A quantum dot of 15 unit cubes in four layers

Layer 1:
· · · · · ·
· · · · · ·
· A · · · ·
· · · · · ·

Layer 2:
· · B · · ·
· · C D · ·
E F G H I ·
· · · · · ·

Layer 3:
· · · · · ·
· · · · · ·
J · · K L M
· · · · N ·

Layer 4:
· · · · · ·
· · · · · ·
· · · · O ·
· · · · · ·

Layers are stacked along z, with x to the right and y up the page. Bound the lowest eigenvalue λ of the continuum −∇² in the union of A to O, with ψ = 0 on its surface. How is the kinetic energy shared between the directions?

Bounds, including the ranges in percent, are rounded outwards (lower ones down, upper ones up). Gaps and those ranges come from the printed bounds.

Enlarging the dot lowers λ, so the enclosing 6×4×4 box gives λ ≥ π²(1/36 + 1/16 + 1/16) ≥ 1.507. The ball of the same volume 15, with a radius just under 1.5300, lies lower too (Faber–Krahn), so λ ≥ π²/1.5300² ≥ 4.216. Along a wall-to-wall chord of length ℓ, the kinetic energy is at least π²/ℓ² per unit probability. Summed over the axis-parallel chords through a point, 1/ℓ² is 1/9 + 1/9 + 1/4 = 17/36 in L; 1/25 + 1/4 + 1/4 = 27/50 in H; 1/25 + 1/9 + 1 = 259/225 in G and I; 1/25 + 1/4 + 1 = 129/100 in E and F; 1/9 + 1/4 + 1 = 49/36 in C and K; 1/4 + 1/4 + 1 = 3/2 in D; and no less in A, B, J, M, N and O. So λ ≥ 17π²/36 ≥ 4.660.

A plane section, which costs at least its own lowest level (certified separately), can replace two of the chords. Each cube then pays for its section and for the chord normal to it.

normal | sections and their lower bounds | a cheapest cube | λ ≥
x | ILNO 8.10; DHK 9.58; BCG 10.96; AF, EJ 12.33; M 19.73 | I: 8.10 + π²/25 | 8.49
y | AEFGHIJKLMO 4.16; CD 12.33; B, N 19.73 | G: 4.16 + π²/9 | 5.25
z | BCDEFGHI 4.29; KLMN 8.10; A, J, O 19.73 | I: 4.29 + π²/9 | 5.38

The inscribed 2×2×1 box CDGH gives λ ≤ 3π²/2 ≤ 14.81. A better trial state mixes the normalized ground states of four boxes, each extended by zero: u₁ on CDGH (2×2×1, level 14.81), u₂ on HIKL (2×1×2, level 14.81), u₃ on EFGHI (5×1×1, level 20.14) and u₄ on LN (1×2×1, level 22.21). Where they overlap, (∫uᵢuⱼ, ∫∇uᵢ·∇uⱼ) is (0.114, 0.283) for u₁u₂; (0.442, 5.64) for u₁u₃; (0.273, 3.49) for u₂u₃; (0.216, 1.61) for u₂u₄. These are rounded to the safe side, and ψ = 9u₁ + 10u₂ + u₃ + u₄ has ∫ψ² ≥ 221.256 and ∫|∇ψ|² ≤ 2977.42, so λ ≤ 13.46.

Hersch's method gives each shared face its own number p, and adds p∫ψ² over that face to the energy on one side and −p∫ψ² on the other, which changes nothing in total. Each cube then separates into intervals with these Robin coefficients at their ends (∞ at walls), and λ is at least the lowest cube's level. The table gives each interval's two coefficients and its ground state, with rounded constants and coordinates measured within the cube, and adds up the exact levels, each rounded down.

cube | x ends: ground state | y | z | level ≥
A | (∞, ∞): sin(πx) | (∞, ∞): sin(πy) | (∞, −3): sinh(2.98z) | 9.86 + 9.86 − 8.91 = 10.81
B | (∞, ∞): sin(πx) | (−3, ∞): sinh(2.98(1−y)) | (∞, ∞): sin(πz) | 9.86 − 8.91 + 9.86 = 10.81
C | (∞, −0.8): sin(0.759x) | (−0.5, 3): sin(0.732(1−y) + 0.24) | (∞, ∞): sin(πz) | 0.57 + 0.53 + 9.86 = 10.96
D | (0.8, ∞): sin(1.96(1−x)) | (−1.8, ∞): sinh(1.68(1−y)) | (∞, ∞): sin(πz) | 3.83 − 2.82 + 9.86 = 10.87
E | (∞, −2.3): sinh(2.25x) | (∞, ∞): sin(πy) | (∞, 3): sin(2.46z) | −5.06 + 9.86 + 6.03 = 10.83
F | (2.3, −2.2): sinh(2.20x + 1.9) | (∞, ∞): sin(πy) | (3, ∞): sin(2.46(1−z)) | −4.84 + 9.86 + 6.03 = 11.05
G | (2.2, −1.5): sinh(1.47x + 0.81) | (∞, 0.5): sin(1.84y) | (∞, ∞): sin(πz) | −2.16 + 3.37 + 9.86 = 11.07
H | (1.5, 0.6): cos(1.29x − 0.86) | (∞, 1.8): sin(2.25y) | (∞, 1): sin(2.03z) | 1.67 + 5.04 + 4.11 = 10.82
I | (−0.6, ∞): sin(1.05(1−x)) | (∞, ∞): sin(πy) | (∞, −1): z | 1.10 + 9.86 = 10.96
J | (∞, ∞): sin(πx) | (∞, ∞): sin(πy) | (−3, ∞): sinh(2.98(1−z)) | 9.86 + 9.86 − 8.91 = 10.81
K | (∞, −0.6): sin(1.05x) | (∞, ∞): sin(πy) | (−1, ∞): (1−z) | 1.10 + 9.86 = 10.96
L | (0.6, 3): sin(1.49(1−x) + 0.46) | (3, ∞): sin(2.46(1−y)) | (1, 3): sin(1.63(1−z) + 0.50) | 2.22 + 6.03 + 2.64 = 10.89
M | (−3, ∞): sinh(2.98(1−x)) | (∞, ∞): sin(πy) | (∞, ∞): sin(πz) | −8.91 + 9.86 + 9.86 = 10.81
N | (∞, ∞): sin(πx) | (∞, −3): sinh(2.98y) | (∞, ∞): sin(πz) | 9.86 − 8.91 + 9.86 = 10.81
O | (∞, ∞): sin(πx) | (∞, ∞): sin(πy) | (−3, ∞): sinh(2.98(1−z)) | 9.86 + 9.86 − 8.91 = 10.81

Hence λ ≥ 10.81, set by A, B, J, M, N and O, which beats the planes' 8.49. Subdividing tightens this. Each row below uses the optimal p on its grid for the lower bound, and Rayleigh–Ritz with piecewise triquadratic functions for the upper one. Graded parts grow as 1:3:5 from both ends.

parts per side | numbers p | functions | lower | upper | gap/upper | time
1 | 16 | 33 | 10.90 | 12.62 | 14% | 9 ms
2 equal | 244 | 555 | 11.36 | 12.40 | 8.4% | 30 ms
4 equal | 2416 | 5943 | 11.79 | 12.28 | 4.0% | 0.3 s
4 graded | 2416 | 5943 | 11.91 | 12.26 | 2.9% | 0.4 s
6 graded | 8676 | 21923 | 12.05 | 12.23 | 1.5% | 2.6 s

Let T be the ground state's kinetic energy along one axis. Multiplying that term by t is the same as dividing lengths along the axis by √t, and the new level is at most 12.23 + (t − 1)T.

axis | t | lower | upper | hence
x | 0.64 | 11.07 | 11.41 | T ≤ 3.23
x | 1.44 | 12.74 | 13.09 | T ≥ 1.15
y | 0.64 | 9.47 | 9.73 | T ≤ 7.67
y | 1.44 | 14.02 | 14.32 | T ≥ 4.06
z | 0.64 | 9.92 | 10.13 | T ≤ 6.42
z | 1.44 | 13.26 | 13.63 | T ≥ 2.34

With 12.05 ≤ λ ≤ 12.23, T is 9% to 27% of λ along x (the best trial state has 17.0%), 33% to 64% of λ along y (the best trial state has 50.3%) and 19% to 54% of λ along z (the best trial state has 32.7%).